Closed-form bounds for a 16-site piece of the square lattice in the Hubbard model

The sites, with one orbital each, lie on a square grid:

 1   2   3   4   5
 6   7   8   9  10
11  12  13  14
        15  16

The 23 nearest-neighbour bonds are 1–2–3–4–5, 6–7–8–9–10, 11–12–13–14, 15–16, 1–6, 2–7, 3–8, 4–9, 5–10, 6–11, 7–12, 8–13, 9–14, 13–15 and 14–16. The Hamiltonian is H = −t Σ hᵢⱼ + U Σ nᵢ↑nᵢ↓, where hᵢⱼ = Σσ (c†ᵢσ cⱼσ + h.c.) hops along a bond. Here t = 1 and U = 8, so energies are in units of t.

We bracket E₀, the lowest energy of this finite lattice model with 16 electrons, from the bond graph and its spectrum. Working figures are rounded, while bounds come from interval arithmetic.

Bounds are rounded outwards (lower ones down, upper ones up), and working figures to the nearest. Gaps and percentages come from the printed bounds.

The graph is bipartite, with the eight sites 1, 3, 5, 7, 9, 11, 13 and 16 on one sublattice and eight on the other, so by Lieb's theorem the ground state has spin 0. Its adjacency matrix A has two zero eigenvalues, and the others are ±x, where y = x² solves y⁷ − 23y⁶ + 189y⁵ − 704y⁴ + 1232y³ − 976y² + 296y − 24 = 0. So x = 3.16453, 2.31694, 2.04057, 1.30836, 1.09506, 0.64617 and 0.35369. Dropping the repulsion gives E₀ ≥ −2Σx ≥ −21.851.

Langer and Mattis's bound splits H − 32 by spin, into two copies of Tσ + 2Σsᵢ(nᵢσ − ½), where Tσ is one spin's hopping and sᵢ = 2nᵢ,−σ − 1 = ±1 is conserved. With s the diagonal matrix of those signs, each is at least −½tr√(A² + 4 − 2(As + sA)). Changing sign on one sublattice reverses only the last term, so by concavity it can be dropped:
E₀ ≥ 32 − tr√(A² + 4) ≈ 32 − 2(3.7436 + 3.0608 + 2.8573 + 2.3899 + 2.2802 + 2.1018 + 2.0310) − 2×2 = −8.9292, and the certified bound is E₀ ≥ −8.930.

Counting closed walks avoids the eigenvalues. From tr A² = 46, Jensen's inequality gives E₀ ≥ 32 − 16√(23/8 + 4) ≥ −9.953. The graph has 23 bonds, 48 two-bond paths, 103 three-bond paths, 22 three-armed stars, eight 4-cycles, 40 tailed 4-cycles and nine 6-cycles, so tr A⁴ = 2×23 + 4×48 + 8×8 = 302 and tr A⁶ = 2×23 + 12×48 + 6×103 + 12×22 + 48×8 + 12×40 + 12×9 = 2476. The Gauss rule with these moments of y = x² has nodes at the roots of 679y² − 6431y + 5673, 0.9845 and 8.4868, with weights 11.9681 and 4.0319. It can only overestimate √(y + 4), whose fourth derivative is negative, so E₀ ≥ −8.968, which recovers 96% of the 1.023 that Jensen lost.

For upper bounds, let the two spins fill the negative levels of −A with opposite staggered potentials ±Δ. At Δ = 3.7, with ω = √(x² + Δ²), each eigenvalue ±x contributes −x²/ω to the hopping energy and Δ/ω to the total staggered moment.

x | eigenvalues | ω | x²/ω | Δ/ω
3.16453 | 2 | 4.86870 | 2.05686 | 0.75996
2.31694 | 2 | 4.36557 | 1.22967 | 0.84754
2.04057 | 2 | 4.22539 | 0.98545 | 0.87566
1.30836 | 2 | 3.92451 | 0.43618 | 0.94279
1.09506 | 2 | 3.85865 | 0.31077 | 0.95888
0.64617 | 2 | 3.75600 | 0.11116 | 0.98509
0.35369 | 2 | 3.71687 | 0.03366 | 0.99546
0.00000 | 2 | 3.70000 | 0.00000 | 1.00000

The hopping energy is −10.32750, and the moment per site is m = 0.920673. Each site's double occupancy is (1 − mᵢ²)/4, and uneven moments only lower the total, so this spin-density wave's repulsion is at most 32(1 − m²) ≈ 4.87556, and E₀ ≤ −5.451. A self-consistent unrestricted determinant reaches −5.463, with |n↑ − n↓| = 0.94 (1, 5, 10, 11, 15, 16), 0.92 (2, 3, 4, 6, 12, 14) and 0.89 (7, 8, 9, 13) on the sites in brackets.

A product of singlets puts the two-electron ground state on 1–2, 3–8, 4–9, 5–10, 6–11, 7–12, 13–15 and 14–16 (4 − √20 = −0.47214 each). The other 15 bonds average to zero, so E₀ ≤ −3.777.

With the unrestricted determinant, −8.930 ≤ E₀ ≤ −5.463, a gap of 63% of that state's binding energy from separate sites. The ground state is also a trial state at any other U′, with energy E₀ + (U′ − 8)D, where D = Σ⟨nᵢ↑nᵢ↓⟩. Langer and Mattis's bound is −15.426 at U′ = 2.5 and −3.295 at U′ = 27, so (−3.295 + 5.463)/19 ≤ D ≤ (−5.463 + 15.426)/5.5. The mean double occupancy D/16 therefore lies between 0.007 and 0.114.